When does the finite-range well r³(1 − r²) first bind in four dimensions, ℓ = 0? Pointwise and averaged bounds

Take H = −∇² − g v(r) (ħ = 1, mass ½) in the continuum in four dimensions, with v(r) = r³(1 − r²) for r < 1 and v = 0 beyond. Bound states with ℓ = 0 appear at g = g₁, g₂, …. Write the radial function at zero energy as f, and bound g₁ by iterating from f₀ = 1 − r²/2. Compare the start 1 − r⁴/3, and the case of ℓ = 1.

Bounds are rounded outwards (lower ones down, upper ones up), and Temple's parameter ρ is rounded down. Errors and gaps come from the printed numbers.

Let h = Gf be the bounded solution of −h″ − 3h′/r = v f on r ≤ 1 with h′(1) = −2h(1), which joins on to the radial function 1/r² outside. G has a positive kernel and eigenvalues 1/gⱼ, so g₁ lies between the extremes of f/Gf for any positive f (Collatz–Wielandt). Put fₙ₊₁ = Gfₙ.

v f₀ = r³ − 3r⁵/2 + r⁷/2
f₁ = 13/630 − r⁵/35 + r⁷/42 − r⁹/198
f₀/f₁ has an interior minimum just above 42.88 at r ≈ 0.67, and has its maximum 1/(13/630) = 630/13 ≈ 48.462 at r = 0.
v f₁ = 13r³/630 − 13r⁵/630 − r⁸/35 + 11r¹⁰/210 − 20r¹²/693 + r¹⁴/198
f₂ = 3653/7761600 − 13r⁵/22050 + 13r⁷/39690 + r¹⁰/4200 − 11r¹²/35280 + 5r¹⁴/38808 − r¹⁶/57024
f₁/f₂ has an interior minimum just above 43.761 at r ≈ 0.61, and has its maximum (5/462)/(43/174636) = 1890/43 ≈ 43.953 at r = 1.

G is symmetric, so aᵢ₊ⱼ = ∫₀¹ r³ v fᵢ fⱼ dr depends only on i + j, and each aₖ/aₖ₊₁ is a Rayleigh quotient above g₁.
a₀ = 1/7 − 2/9 + 5/44 − 1/52 = 271/18018 ≈ 0.01504052
a₁ = 13/4410 − 13/3780 + 13/13860 − 1/420 + 1/210 − 109/31680 + 1/924 − 1/7920 = 1597/4656960 ≈ 0.0003429276, a₀/a₁ = 910560/20761 ≈ 43.85916
a₂ ≈ 7.8223487×10⁻⁶, a₁/a₂ ≈ 43.83946
a₃ ≈ 1.7843647×10⁻⁷, a₂/a₃ ≈ 43.83828
a₄ ≈ 4.0703429×10⁻⁹, a₃/a₄ ≈ 43.83819

Temple's inequality needs a number ρ ≤ g₂. Here Tr G = ∫₀¹ r v dr/2 = 1/35 ≈ 0.028571, so g₁ ≤ a₁/a₂ ≤ 43.84 gives g₂ ≥ 1/(1/35 − 1/43.84) ≥ 173. With ρ = 173, g₁ ≥ (ρaₖ₊₁ − aₖ)/(ρaₖ₊₂ − aₖ₊₁) if the numerator is positive, and k = 0 gives about 0.0442860/0.00101034. The row for fₙ gives the extremes of fₙ₋₁/fₙ, and then Temple's lower and Rayleigh's upper bound from the unrounded moments up to a₂ₙ, each pair with its relative gap.

iterate | least ratio | greatest | gap/g₁ | Temple | Rayleigh | gap/g₁
f₁ | 42.88 | 48.5 | 13% | 43.8327 | 43.8395 | 0.016%
f₂ | 43.761 | 43.96 | 0.45% | 43.838159 | 43.838191 | 0.000073%

A validated node count gives 43.83818051 < g₁ < 43.83818052, and g₂ ≈ 369.6. Measured from the middle of that interval, the last step divided the least ratio's error by 12 and Rayleigh's by 130. Knowing g₂ ≥ 369 would raise Temple's bound at f₂ to 43.8381781, and cut its error from 0.000049% to 5.5×10⁻⁶%.

Starting instead from f₀ = 1 − r⁴/3:
v f₀ = r³ − r⁵ − r⁷/3 + r⁹/3
f₁ = 262/10395 − r⁵/35 + r⁷/63 + r⁹/297 − r¹¹/429
f₀/f₁ has an interior minimum just above 39.6 at r ≈ 0.25, and has its maximum (2/3)/(122/9009) = 3003/61 ≈ 49.230 at r = 1.
v f₁ = 262r³/10395 − 262r⁵/10395 − r⁸/35 + 2r¹⁰/45 − 26r¹²/2079 − 2r¹⁴/351 + r¹⁶/429
f₂ = 44153/75675600 − 262r⁵/363825 + 262r⁷/654885 + r¹⁰/4200 − r¹²/3780 + 13r¹⁴/232848 + r¹⁶/50544 − r¹⁸/154440
f₁/f₂ has its minimum (262/10395)/(44153/75675600) = 1907360/44153 ≈ 43.199 at r = 0, and has its maximum (122/9009)/(41693/136216080) = 1844640/41693 ≈ 44.243 at r = 1.
a₀ = 1/7 − 1/9 − 2/33 + 2/39 + 1/135 − 1/153 = 53512/2297295 ≈ 0.02329348
a₁ = 793003/1498376880 ≈ 0.0005292413, a₀/a₁ ≈ 44.01297
a₂ ≈ 0.000012067338, a₁/a₂ ≈ 43.85734
So a₁/a₂ gives g₁ ≤ 43.858, an error of 0.045% instead of 0.0030%, and f₁/f₂ lies between 43.19 and 44.25, a gap of 2.4% instead of 0.45%.

For ℓ = 1, the radial function is r f, −h″ − 5h′/r = v f with h′(1) = −4h(1), and aᵢ₊ⱼ = ∫₀¹ r⁵ v fᵢ fⱼ dr. From f₀ = 1 − 2r²/3:
v f₀ = r³ − 5r⁵/3 + 2r⁷/3
f₁ = 17/1890 − r⁵/45 + 5r⁷/231 − 2r⁹/351
f₀/f₁ has an interior minimum just above 97.2 at r ≈ 0.60, and has its maximum (1/3)/(7/2574) = 858/7 ≈ 122.57 at r = 1.
v f₁ = 17r³/1890 − 17r⁵/1890 − r⁸/45 + 152r¹⁰/3465 − 739r¹²/27027 + 2r¹⁴/351
f₂ = 13259/151351200 − 17r⁵/85050 + 17r⁷/145530 + r¹⁰/6300 − 19r¹²/83160 + 739r¹⁴/6810804 − r¹⁶/56160
f₁/f₂ has an interior minimum just above 102.6 at r ≈ 0.41, and has its maximum (7/2574)/(31/1216215) = 6615/62 ≈ 106.69 at r = 1.
a₀ = 1/9 − 7/33 + 16/117 − 4/135 = 118/19305 ≈ 0.006112406
a₁ = 113/1945944 ≈ 0.00005806950, a₀/a₁ = 59472/565 ≈ 105.2602
a₂ ≈ 5.540721×10⁻⁷, a₁/a₂ ≈ 104.8050
a₃ ≈ 5.290519×10⁻⁹, a₂/a₃ ≈ 104.7293
a₄ ≈ 5.052307×10⁻¹¹, a₃/a₄ ≈ 104.7149
Tr G = 1/70 ≈ 0.014286 and g₁ ≤ a₁/a₂ ≤ 104.9 allow ρ = 210. Temple's quotient at f₂ is about (5.56937×10⁻⁷)/(5.31933×10⁻⁹), so the moments give 104.700 ≤ g₁ ≤ 104.7150, while f₁/f₂ lies between 102.6 and 106.7. These gaps are 0.014% and 3.9% of the node count's g₁ ≈ 104.7.